Which excitation classes a density-matrix bound needs: cyclobutanone (C₄H₆O), (10e, 9o)

The model geometry is C2v, with these bond lengths in Å: C1–O 1.20; C1–C2, C1–C4 1.51; C2–C3, C3–C4 1.54; C2–H1, C2–H2, C4–H5, C4–H6 1.09; C3–H3, C3–H4 1.09. Angles: C4–C3–C2 90°, H3–C3–C2 114°, H1–C2–C3 116°. Dihedrals: H1–C2–C3–C4 116°, C4–C3–C2–C1 0°, O–C1–C2–C3 180°, H3–C3–C2–C1 about 116°. H is the Coulomb Hamiltonian of 10 electrons in the 9 natural orbitals of a ¹A₁ CASSCF/cc-pVDZ solution, with 14 inner orbitals (7 a₁, 1 a₂, 1 b₁, 5 b₂) kept full. This finite model is defined by its integrals in double precision, and its lower bounds say nothing about the continuum.

Orbitals (C2v labels; main atomic weights):
1 (a₁): on O; O 2s 83%, O 2p 9%
2 (a₁): σ(C3–H3, C3–H4); H3/H4 1s 43%, C3 2p 30%
3 (a₁): σ(C1–O); O 2p 63%, C1 2p 22%
4 (b₁): σ(C3–H3, C3–H4); C3 2p 54%, H3/H4 1s 44%
5 (b₁): π(C1–O); O 2p 66%, C1 2p 34%
6 (b₁): π*(C1–O); C1 2p 59%, O 2p 33%
7 (a₁): σ*(C1–O); C1 2p 24%, C1 2s 23%, O 2p 21%, non-valence 10%
8 (a₁): σ*(C3–H3, C3–H4); H3/H4 1s 46%, C3 2s 22%
9 (b₁): σ*(C3–H3, C3–H4); H3/H4 1s 54%, C3 2p 40%

The determinant Φ with occupations |222220000⟩ lies at −229.8107 hartree. E is H's lowest singlet eigenvalue, in millihartree (mEh) from there, and −E will be called the correlation energy. If operators are sorted by whether each index is filled or empty in Φ, which classes tighten the lower bound?

Energy bounds are rounded outwards (lower ones down, upper ones up). The gaps and percentages that follow come from the printed numbers.

⟨H⟩ is linear in the one- and two-electron density matrices (the moments), so its minimum under conditions that every state obeys is a lower bound, here certified in interval arithmetic. The minimizing moments are called the optimum. With annihilators a, occupations n = a†a and their total N, ⟨B†B⟩ ≥ 0 for any linear combination B of monomials aa (D), a†a† (Q) or a†a (G). For aaa (T1) or a†aa (T2), the three-electron terms cancel in ⟨B†B + BB†⟩ ≥ 0. The moments are spin-invariant, and obey the sum rules ⟨X(N − 10)⟩ = ⟨XS_z⟩ = 0 for X = 1 or a†a.

Full CI (2,676 ¹A₁ functions) gives a state Ψ with the leading weights |222220000⟩ 0.943, |222202000⟩ 0.022, |221211100⟩ 0.0095, |212120011⟩ 0.0065, |222020002⟩ 0.0043, |220220200⟩ 0.0028 and occupations 1.998, 1.983, 1.980, 1.980, 1.943, 0.059, 0.020, 0.019, 0.018. Ψ proves E ≤ −108.0072 and is numerically exact, so a lower bound's gap to that is its own slack. DQG gives E ≥ −111.82 in 0.5 s, a gap of 3.8128 mEh, or 3.5% of the correlation energy.

Write o for an annihilator on the filled orbitals 1, 2, 3, 4 and 5, and v for one on the empty 6, 7, 8 and 9. The column Φ has ⟨B†B⟩, or ⟨B†B + BB†⟩, in Φ for a monomial B on distinct spin orbitals. Moments are uncertified. Barring one class of monomials from the B of DQG gives:
class | monomials | Φ | E ≥ without it | factor on the gap
oo (D) | C(10,2) = 45 | 1 | −113.66 | ×1.48
ov (D) | 10×8 = 80 | 0 | −111.93 | ×1.03
vv (D) | C(8,2) = 28 | 0 | −113.66 | ×1.48
o†o† (Q) | C(10,2) = 45 | 0 | −117.75 | ×2.56
o†v† (Q) | 10×8 = 80 | 0 | −113.44 | ×1.42
v†v† (Q) | C(8,2) = 28 | 1 | −117.01 | ×2.36
o†o (G) | 10×10 = 100 | 0 | −789 | ×179
o†v (G) | 10×8 = 80 | 0 | −322 | ×56.1
v†o (G) | 8×10 = 80 | 1 | −321 | ×55.9
v†v (G) | 8×8 = 64 | 0 | −835 | ×191

Without vv, the optimum violates D, for example on orbitals 5 [π(C1–O)], 6 [π*(C1–O)] and 9 [σ*(C3–H3, C3–H4)]. Take B₁ = a₆↓a₅↑ and B₂ = a₉↓a₉↑.
rounded mean of | Ψ | optimum
B₁†B₁ = n₅↑n₆↓ | 0.006 | 0.007
B₂†B₂ = n₉↑n₉↓ | 0.005 | 0.002
B₁†B₂ = a†₅↑a†₆↓a₉↓a₉↑ | 0.000 | 0.011
In the last column the cross term's size exceeds the Cauchy–Schwarz limit √(0.007×0.002) = 0.004. For B = B₁ − B₂, ⟨B†B⟩ = 0.007 + 0.002 − 2×0.011 = −0.013, against 0.011 in Ψ.

Without o†o†, the optimum violates Q, for example on orbitals 1 [on O], 5 [π(C1–O)] and 6 [π*(C1–O)]. Take B₁ = a†₆↑a†₆↓, B₂ = a†₅↑a†₅↓ and B₃ = a†₁↑a†₁↓.
rounded mean of | Ψ | optimum
B₁†B₁ = (1−n₆↑)(1−n₆↓) = 1 − n₆↑ − n₆↓ + n₆↑n₆↓ | 0.965 | 0.960
B₂†B₂ = (1−n₅↑)(1−n₅↓) = 1 − n₅↑ − n₅↓ + n₅↑n₅↓ | 0.023 | 0.026
B₃†B₃ = (1−n₁↑)(1−n₁↓) = 1 − n₁↑ − n₁↓ + n₁↑n₁↓ | 0.001 | 0.002
B₁†B₂ = a₆↓a₆↑a†₅↑a†₅↓ = a†₅↑a†₅↓a₆↓a₆↑ | −0.148 | −0.162
B₁†B₃ = a₆↓a₆↑a†₁↑a†₁↓ = a†₁↑a†₁↓a₆↓a₆↑ | −0.024 | −0.046
B₂†B₃ = a₅↓a₅↑a†₁↑a†₁↓ = a†₁↑a†₁↓a₅↓a₅↑ | 0.004 | −0.006
For B = B₁ + 4B₂ + 4B₃, the last column gives ⟨B†B⟩ = 0.960 + 16×0.026 + 16×0.002 − 8×0.162 − 8×0.046 − 32×0.006 = −0.448, against 0.101 in Ψ.

Without v†v, the optimum violates G, for example on orbitals 5 [π(C1–O)], 6 [π*(C1–O)] and 9 [σ*(C3–H3, C3–H4)]. Take B₁ = a†₅↑a₉↓ and B₂ = a†₆↑a₉↓.
rounded mean of | Ψ | optimum
B₁†B₁ = (1−n₅↑)n₉↓ = n₉↓ − n₅↑n₉↓ | 0.000 | 0.000
B₂†B₂ = (1−n₆↑)n₉↓ = n₉↓ − n₆↑n₉↓ | 0.009 | −0.058
B₁†B₂ = −n₉↓a†₆↑a₅↑ | 0.000 | −0.425
The last column's −0.058 for B₂ is already impossible, and the cross term makes it worse. For B = B₁ + B₂, ⟨B†B⟩ = 0.000 − 0.058 − 2×0.425 = −0.908, against 0.009 in Ψ.

Now add one three-index class to DQG. An eigenvalue is the least value of a condition's mean square over B with coefficients of norm 1, here at the DQG optimum (– if above −10⁻⁵).
class | monomials | Φ | eigenvalue | E ≥ | gap closed
ooo (T1) | C(10,3) = 120 | 1 | – | −111.82 | 0%
oov (T1) | C(10,2)×8 = 360 | 0 | −0.0042 | −110.53 | 34%
ovv (T1) | 10×C(8,2) = 280 | 0 | −0.0032 | −110.96 | 23%
vvv (T1) | C(8,3) = 56 | 1 | – | −111.82 | 0%
o†oo (T2) | 10×C(10,2) = 450 | 0 | −0.00061 | −111.63 | 5.0%
o†ov (T2) | 10×10×8 = 800 | 0 | −0.0032 | −110.44 | 36%
o†vv (T2) | 10×C(8,2) = 280 | 1 | – | −111.82 | 0%
v†oo (T2) | 8×C(10,2) = 360 | 1 | – | −111.82 | 0%
v†ov (T2) | 8×10×8 = 640 | 0 | −0.0039 | −110.52 | 34%
v†vv (T2) | 8×C(8,2) = 224 | 0 | −0.0029 | −111.80 | 0.5%

Within o†ov, the DQG optimum violates T2, for example on orbitals 4 [σ(C3–H3, C3–H4)], 5 [π(C1–O)] and 9 [σ*(C3–H3, C3–H4)]. For B = a†₅↓a₉↑a₄↑ (braces are anticommutators), {B†, B} = n₄↑(1−n₅↓)n₉↑ + (1−n₄↑)n₅↓(1−n₉↑) = n₅↓ − n₄↑n₅↓ + n₄↑n₉↑ − n₅↓n₉↑ has the mean 0.0028 in Ψ, but −0.0018 in that optimum. Alone, this inequality gains next to nothing.

Two classes in the same B also bring their cross terms. The best six of the 21 pairs within T1 or T2:
pair | their separate shares | E ≥ | gap closed
o†oo with v†ov | 5.0% and 34% | −109.440 | 62%
o†ov with v†vv | 36% and 0.5% | −109.495 | 61%
o†ov with v†ov | 36% and 34% | −109.611 | 58%
o†ov with v†oo | 36% and 0% | −109.819 | 52%
oov with ovv | 34% and 23% | −109.936 | 49%
ooo with ovv | 0% and 23% | −110.23 | 42%

Across o†oo and v†ov, the DQG optimum violates T2, for example on orbitals 2, 4 [σ(C3–H3, C3–H4)], 5 [π(C1–O)] and 8, 9 [σ*(C3–H3, C3–H4)]. Take B₁ = a†₄↓a₅↑a₂↓ and B₂ = a†₉↓a₈↓a₅↑.
rounded mean of | Ψ | DQG
{B₁†, B₁} = n₂↓(1−n₄↓)n₅↑ + (1−n₂↓)n₄↓(1−n₅↑) = n₄↓ − n₂↓n₄↓ + n₂↓n₅↑ − n₄↓n₅↑ | 0.0099 | 0.0084
{B₂†, B₂} = n₅↑n₈↓(1−n₉↓) + (1−n₅↑)(1−n₈↓)n₉↓ | 0.0087 | 0.0010
{B₁†, B₂} = −[n₅↑ + (1−n₅↑)]a†₂↓a†₉↓a₈↓a₄↓ = −a†₂↓a†₉↓a₈↓a₄↓ | 0.0059 | 0.0060
In the last column the cross term's size exceeds the Cauchy–Schwarz limit √(0.0084×0.0010) = 0.0029. For B = B₁ − 2B₂, ⟨B†B + BB†⟩ = 0.0084 + 4×0.0010 − 4×0.0060 = −0.0116, against 0.0211 in Ψ. Alone, this 2×2 block gains next to nothing.

Across o†ov and v†vv, the DQG optimum violates T2, for example on orbitals 2, 4 [σ(C3–H3, C3–H4)], 6 [π*(C1–O)] and 8, 9 [σ*(C3–H3, C3–H4)]. Take B₁ = a†₂↑a₆↑a₄↑ and B₂ = a†₈↑a₉↑a₆↑.
rounded mean of | Ψ | DQG
{B₁†, B₁} = (1−n₂↑)n₄↑n₆↑ + n₂↑(1−n₄↑)(1−n₆↑) = n₂↑ − n₂↑n₄↑ − n₂↑n₆↑ + n₄↑n₆↑ | 0.0098 | 0.0060
{B₂†, B₂} = n₆↑(1−n₈↑)n₉↑ + (1−n₆↑)n₈↑(1−n₉↑) | 0.0088 | 0.0018
{B₁†, B₂} = −[n₆↑ + (1−n₆↑)]a†₄↑a†₈↑a₉↑a₂↑ = −a†₄↑a†₈↑a₉↑a₂↑ | 0.0059 | 0.0060
In the last column the cross term's size exceeds the Cauchy–Schwarz limit √(0.0060×0.0018) = 0.0033. For B = B₁ − B₂, ⟨B†B + BB†⟩ = 0.0060 + 0.0018 − 2×0.0060 = −0.0042, against 0.0068 in Ψ. Alone, this 2×2 block gains next to nothing.

From the best pair, classes are added according to the eigenvalue that they expose at the last optimum.
added | eigenvalue | spin-adapted operators | E ≥ | gap over −E | DQG gap closed | seconds
o†oo, v†ov | −0.0058 | 415 | −109.440 | 1.3% | 62% | 1.3
o†vv | −0.015 | 525 | −108.782 | 0.72% | 80% | 1.9
o†ov | −0.00081 | 825 | −108.324 | 0.29% | 92% | 5.8
v†oo | −0.00014 | 965 | −108.1615 | 0.14% | 96% | 9.0
v†vv | −0.00006 | 1053 | −108.0751 | 0.063% | 98% | 11
ooo, oov, ovv, vvv | not calculated | 1377 | −108.0745 | 0.062% | 98% | 12

With 30% of the operators, o†oo and v†ov bring 64% of what all of T1 and T2 bring.